A lower bound from overlapping impurity models for a 12-site piece of the triangular lattice in the Hubbard model

The sites, with one orbital each, lie on a triangular grid:

 1   2
   3   4   5
     6       7   8
       9  10  11  12

The 18 nearest-neighbour bonds are 1–2–3–4–5, 7–8, 9–10–11–12, 1–3, 2–4, 3–6, 4–6, 5–7, 6–9, 7–10, 7–11, 8–11 and 8–12. The Hamiltonian is H = −t Σ hᵢⱼ + U Σ nᵢ↑nᵢ↓, where hᵢⱼ = Σσ (c†ᵢσ cⱼσ + h.c.) hops along a bond. Here t = −1 and U = 2, so energies are in units of |t|.

We bound E₀, the lowest energy of this finite lattice model with 12 electrons, by writing H as small impurity models plus free electrons.

Bounds are rounded outwards (lower ones down, upper ones up). Gaps and their percentages come from the printed numbers.

The one-electron levels are −2.224, −1.780, −1.618, −1.473, −0.867, −0.584, −0.463, 0.618, 0.947, 1.323, 2.935 and 3.185, so 12 free electrons close a shell below a gap of 0.121. The best determinant found, which breaks spin symmetry with |n↑ − n↓| up to 0.37, gives −11.102 and a Lanczos vector of spin 0 over 853,776 determinants gives E₀ ≤ −11.754. The difference, 0.652, serves as the correlation energy.

Let P be the spin-summed density matrix of free electrons at a temperature τ. For τ = 1, the best of seven tried for single sites, the chemical potential is −0.16 and the occupations, each rounded from its full value, are 1.78, 1.67, 1.62, 1.58, 1.34, 1.21, 1.15, 0.63, 0.50, 0.37, 0.09 and 0.07. In P, site i is tied to just one other orbital, its bath fᵢ ∝ Σ Pᵢⱼcⱼ over j ≠ i. Since 2n↑n↓ = (n − 1)² + (n − 1), we take from H, for each site, the two-orbital piece (nᵢ − 1)² − vΣσ(c†ᵢσfᵢσ + h.c.) + a(nᵢ − 1) + b(Σσ f†ᵢσfᵢσ − 1), with fᵢ normalized. What remains has no interaction, and the lowest energies of all the parts add up to a lower bound, although the fᵢ overlap. A piece's lowest energy is taken over all electron numbers. Below, fᵢ is row i of 100P, rounded and without its smallest entries, for the first of the equivalent sites; v, a and b are tuned; and the slack is the piece's mean in the symmetry-averaged trial state less its bound.

sites | fᵢ ∝ | v | a | b | energy ≥ | slack
1, 12 | −37c₂ − 35c₃ + 7c₄ + 6c₆ + 4c₅ + 2c₉ | 0.45 | 0.39 | 0.35 | −0.5299 | 0.108
2, 8 | −37c₁ − 33c₃ − 31c₄ + 6c₆ + 4c₉ + 2c₅ + 2c₇ | 0.53 | 0.3 | 0.47 | −0.6770 | 0.118
3, 11 | −35c₁ − 33c₂ − 33c₆ − 31c₄ + 4c₅ + 2c₉ + 2c₁₀ | 0.62 | 0.23 | 0.64 | −0.8739 | 0.104
4, 7 | −38c₅ − 33c₆ − 31c₂ − 31c₃ + 7c₁ + 4c₁₀ + 2c₈ + 2c₉ | 0.61 | 0.46 | 0.55 | −0.8231 | 0.089
5 | −38c₄ − 38c₇ + 4c₁ + 4c₃ + 4c₉ + 4c₁₁ + 4c₁₂ + 2c₂ + 2c₆ + 2c₈ + 2c₁₀ | 0.51 | 0.46 | 0.19 | −0.6486 | 0.114
6, 10 | −39c₉ − 33c₃ − 33c₄ + 6c₁ + 6c₂ + 4c₇ + 2c₅ + 2c₁₁ | 0.57 | 0.52 | 0.47 | −0.7453 | 0.084
9 | −39c₆ − 39c₁₀ + 4c₂ + 4c₅ + 4c₈ + 2c₁ + 2c₃ + 2c₄ + 2c₇ + 2c₁₁ + 2c₁₂ | 0.47 | 0.46 | 0.26 | −0.5716 | 0.120

The 12 pieces add up to at least −8.5186. H's one-body matrix less theirs has eigenvalues e = −1.933, −1.488, −1.401, −1.213, −0.746, −0.634, −0.633 (twice), −0.578, −0.543, −0.313 and −0.014, and the remainder is Σ e(n − 1) over those orbitals. With 12 electrons Σ e(n − 1) is at least −4.701, so E₀ ≥ −4.701 − 8.5186 = −13.2196. The 12 pieces' slacks add up to 1.240, which is 85% of the 1.4656 between this and the upper bound. The pieces take so much hopping that the gap at the Fermi level shrinks from 0.121 to almost nothing in the remainder.

With P unrounded, τ sets how far the baths reach. A piece can also be a bond with its baths (orthogonalized to it and each other), any one-body terms and tuned shares of U. Each bound is found and verified in about 0.2 s for sites and 0.9 s for bonds, and gaps are shares of the correlation energy.

τ | neighbours' share of Σ Pᵢⱼ², i ≠ j | E₀ ≥ from 12 sites | gap | E₀ ≥ from 18 bonds | gap
0.1 | 84% | −13.583 | 281% | −12.568 | 125%
0.2 | 87% | −13.320 | 240% | −12.614 | 132%
0.3 | 89% | −13.260 | 231% | −12.606 | 131%
0.5 | 92% | −13.236 | 227% | −12.564 | 124%
0.7 | 95% | −13.194 | 221% | −12.540 | 121%
1 | 98% | −13.169 | 217% | −12.528 | 119%
2 | 99.8% | −13.258 | 231% | −12.604 | 130%

Without baths, the bounds and gaps are −16.832 (779%) for sites, −15.792 (619%) for bonds, −14.106 (361%) for triples and −13.159 (215%) for connected sets of four. At best, −12.528 ≤ E₀ ≤ −11.754. At other U, the best of those temperatures give:

U | best determinant | E₀ ≤ | τ | E₀ ≥ from sites | gap | τ | E₀ ≥ from bonds | gap
0.5 | −15.5653 | −15.6126 | 0.3 | −15.9900 | 798% | 0.5 | −15.7953 | 386%
1 | −14.045 | −14.231 | 0.3 | −14.966 | 395% | 0.5 | −14.603 | 200%
4 | −6.492 | −8.003 | 1 | −10.536 | 168% | 1 | −9.302 | 86%
8 | −3.447 | −4.531 | 2 | −7.376 | 262% | 2 | −5.709 | 109%